A pseudospin-9/2 Bose gas with collision energies 0, 0, 0, 3, 7: bounds for all particle numbers

N bosons share the 10 states of a pseudospin f = 9/2, such as the lowest Landau level of a sphere with 9 vortices. With n_F the number of pairs of total spin F = 1, 3, 5, 7, 9,
H = 3 n₇ + 7 n₉.
Bound the ground-state energy E_N for every N, and the energy per pair e = lim 2E_N/N².

Bounds are rounded outwards (lower ones down, upper ones up), and the certificate's constant and x_F terms down. Gaps and percentages come from the printed numbers, and pair fractions are rounded to sum to 1.

The energy per pair is linear in the fractions x_F of pairs with each F, and any condensate bounds it from above. In one Zeeman state the x_F are squared Clebsch–Gordan coefficients, and the energies are about 7 for |9/2⟩, 5.118 for |7/2⟩, 3.725 for |5/2⟩, 3.283 for |3/2⟩ and 3.116 for |1/2⟩. The lowest has x = (5/33, 20/143, 2/13, 1400/7293, 882/2431). Among all superpositions of two Zeeman states, the following have the two lowest interior minima. The state √p |9/2⟩ + √(1 − p) |−5/2⟩ has 7 p² + (4116/1105) (1 − p)² + (1778/2431) p(1 − p), which is at most 2.596 at p = 0.336. The state √p |9/2⟩ + √(1 − p) |−3/2⟩ has 7 p² + (7980/2431) (1 − p)² + (4358/2431) p(1 − p), which is at most 2.612 at p = 0.281. Varying all 10 amplitudes gives e ≤ 2.578, with x ≈ (0.0002, 0.1466, 0.3740, 0.1943, 0.2849).

For k = 1, …, 9, the rank-k multipole's square, N + 2 Σ R_k(F) n_F with the 6j symbol R_k(F) = 10{9/2 9/2 F; 9/2 9/2 k}, isn't negative. So G_k = Σ R_k(F) x_F ≥ −1/(N − 1), which tends to 0. Minimizing over the x_F under such conditions bounds e from below. Start from e ≥ 0 at x₁ = 1, and each time impose the violated one that gains most. Bounds come from the unrounded minima.
1. G₁ = (−95 x₁ − 75 x₃ − 39 x₅ + 13 x₇ + 81 x₉)/99 is −95/99 there. Imposing G₁ ≥ 0 gives e ≥ 2.250, at x₅ = 1/4 and x₇ = 3/4. In its place, G₃ (which was −0.76) would give no gain, G₅ (which was −0.39) would give no gain and G₈ (which was −0.45) would give no gain.
2. G₂ = (58 x₁ + 23 x₃ − 19 x₅ − 32 x₇ + 36 x₉)/66 is −0.436 there. Imposing G₂ ≥ 0 gives e ≥ 2.310, at x₁ ≈ 0.011, x₅ ≈ 0.659 and x₉ ≈ 0.330. In its place, G₃ (which was −0.083) would give 2.254.
3. G₅ = (−338 x₁ + 387 x₃ − 339 x₅ + 376 x₇ + 36 x₉)/858 is −0.251 there. Imposing G₅ ≥ 0 gives e ≥ 2.555, at x₃ ≈ 0.137, x₅ ≈ 0.392, x₇ ≈ 0.186 and x₉ ≈ 0.285.
All 9 now hold. As Σ x_F = 1,
3 x₇ + 7 x₉ ≥ 2.5548 + 4.553 G₁ + 1.241 G₂ + 1.024 G₅ + 1.127 x₁,
so for every N, 2.5548 N(N − 1) − 6.818 N ≤ 2E_N ≤ 2.578 N(N − 1). This certificate is rounded. The unrounded one, which isn't printed, proves the stronger 2.555.

Unrounded, the best condensate has, for k ≤ 8, G₁ ≈ 0, G₂ ≈ 0.0048, G₃ ≈ 0.22, G₄ ≈ 0.019, G₅ ≈ 0.015, G₆ ≈ 0.077, G₇ ≈ 0.15, G₈ ≈ 0.16. With its energy rounded up to 2.578, the excess of 0.0232 over 2.5548 comes from the certificate's terms (multiplier times value in the unrounded state), led by 1.024·0.0154 for G₅ (68%) and 1.241·0.00482 for G₂ (26%). The other 6% is rounding and smaller terms.

Any q of the bosons have at least the q-particle ground energy, so that energy per pair also bounds e. It can be taken for the plain H, or after subtracting the best multiples of the G_k.
q | levels | e ≥, plain | e ≥, with G_k | gap | time
2 | 5 | 0.000 | 2.555 | 3.5% | 1 ms
3 | 15 | 0.000 | 2.555 | 3.5% | 80 ms
4 | 43 | 0.684 | 2.555 | 3.5% | 0.2 s
6 | 227 | 1.521 | 2.555 | 3.5% | 0.5 s
8 | 910 | 1.790 | 2.555 | 3.5% | 3 s
Gaps are shares of 178/55 − 2.578, the gain over the mean pair energy. So 2.555 ≤ e ≤ 2.578, with the lower bound from the unrounded certificate. With the energy capped at that upper bound, the linear program proves that the optimal condensate has x₁ ≤ 0.021 and a spin per boson, √(24.75 G₁), of at most 0.36.

At finite N, the bounds on E_N are:
N | ≥ (same certificate) | ≥ (linear program at this N) | ≤ (diagonalization) | ≤ (condensate)
5 | 8.5 | 8.5 | 13.7 | 25.8
6 | 17.8 | 17.8 | 22.9 | 38.7
8 | 44.2 | 44.2 | 50.2 | 72.2
9 | 61.2 | 61.3 | 69.3 | 92.9
12 | 127.7 | 127.7 | 138.1 | 170.2